A particle in a polyiamond of 22 triangles

▲A ·· ·· ·· ▲B ·· ··
▼C ▲D ▼E ▲F ▼G ▲H ··
·· ▼I ▲J ▼K ▲L ▼M ··
·· ·· ·· ▲N ▼O ▲P ▼Q
▲R ▼S ▲T ▼U ·· ▼V ··

These equilateral triangles of side 1 are joined along their common edges. Bound the lowest eigenvalue λ₁ of the continuum −∇² with hard walls. Where is the particle?

Bounds are rounded outwards (lower ones down, upper ones up), and the tabulated levels μ are rounded down. Gaps come from the printed bounds.

The area is 11√3/2, so Faber–Krahn gives λ₁ ≥ 1.907. Along the three lattice directions, chord lengths ℓ are at most (4, 4, 3) in L; (4, 3, 3) in F and K; (3, 3, 3) in J. Each chord costs at least π²/ℓ², |∇ψ|² is 2/3 of the three squared derivatives' sum, and no triangle, listed or not, has a smaller Σ1/ℓ² than the first, so λ₁ ≥ (2π²/3)(1/16 + 1/16 + 1/9) ≥ 1.553.

Crouzeix–Raviart functions are linear on each triangle and match only at edge midpoints. Their lowest level μ obeys μu = 16u − 4s, where s sums u over the other edges of an edge's two triangles. By Collatz–Wielandt, the largest s/u for any positive u on the 23 inner edges bounds μ from below:

edge | u | s | s/u ≤
AC | 6 | 19 | 3.167
BG | 33 | 65 + 40 = 105 | 3.182
CD | 19 | 6 + 31 + 24 = 61 | 3.211
DE | 31 | 19 + 24 + 55 = 98 | 3.162
DI | 24 | 19 + 31 + 26 = 76 | 3.167
EF | 55 | 31 + 65 + 82 = 178 | 3.237
FG | 65 | 33 + 55 + 82 + 40 = 210 | 3.231
FK | 82 | 55 + 65 + 60 + 85 = 265 | 3.232
GH | 40 | 33 + 65 + 31 = 129 | 3.225
HM | 31 | 40 + 59 = 99 | 3.194
IJ | 26 | 24 + 60 = 84 | 3.231
JK | 60 | 82 + 26 + 85 = 193 | 3.217
KL | 85 | 82 + 60 + 59 + 74 = 275 | 3.236
LM | 59 | 31 + 85 + 74 = 190 | 3.221
LO | 74 | 85 + 59 + 44 + 51 = 239 | 3.230
NO | 44 | 74 + 16 + 51 = 141 | 3.205
NU | 16 | 44 + 6 = 50 | 3.125
OP | 51 | 74 + 44 + 23 + 23 = 164 | 3.216
PQ | 23 | 51 + 23 = 74 | 3.218
PV | 23 | 51 + 23 = 74 | 3.218
RS | 1 | 3 | 3.000
ST | 3 | 1 + 6 = 7 | 2.334
TU | 6 | 16 + 3 = 19 | 3.167

So μ ≥ 16 − 4×178/55 = 168/55, from EF. Liu's bound 1/λ₁ ≤ 1/μ + (0.1893h)² allows for what such functions miss on triangles of side h. With h = 1 it gives λ₁ ≥ 2.753. From above, take a continuous piecewise linear ψ with these values on the lattice with h = 1/2, where dots lie on the wall:

     ·               ·
   ·   ·           ·   ·
 ·   1   ·   ·   ·   5   ·
   ·   4   9  13  14  10   ·
     ·   8  15  19  17   8   ·
       ·   8  13  14  10   ·
         ·   ·   ·   6   ·   ·   ·
               ·   2   2   1   ·
     ·   ·   ·   0   ·   1   ·
   ·   0   0   0   ·   ·   ·
 ·   ·   ·   ·   ·       ·

With Σψ² = 2166 and Σψψ′ = 4881 over neighbouring pairs, λ₁ ≤ 32(6498 − 4881)/(6498 + 4881) ≤ 4.548. On finer meshes, the same two methods give:

h | edges | μ | lower | upper | gap/upper | time
1/2 | 112 | 3.679 | 3.561 | 4.537 | 22% | 10 ms
1/4 | 488 | 3.8897 | 3.856 | 4.188 | 7.9% | 20 ms
1/8 | 2032 | 3.968 | 3.959 | 4.079 | 2.9% | 50 ms
1/16 | 8288 | 3.99826 | 3.996 | 4.041 | 1.1% | 0.4 s (also bounding λ₂ to λ₅)

Given λ₂ ≥ 7.45 from the last mesh, Lehmann–Goerisch with 2537 quartic functions narrows this to 4.01827 ≤ λ₁ ≤ 4.01849.

From the largest down, the probabilities in the best trial state, and in brackets those of the Crouzeix–Raviart eigenvector at h = 1 (both uncertified), are K 22.4% (19.4%), F 21.4% (15.4%), L 12.2% (17.8%), G 9.5% (7.5%), E 6.0% (4.3%), J 5.8% (4.7%), M 5.5% (4.8%), H 5.1% (2.8%), D 4.8% (1.9%), I 3.7% (1.3%), O 2.2% (10.8%), B 0.4% (1.2%) and the other ten together 1.0% (8.1%).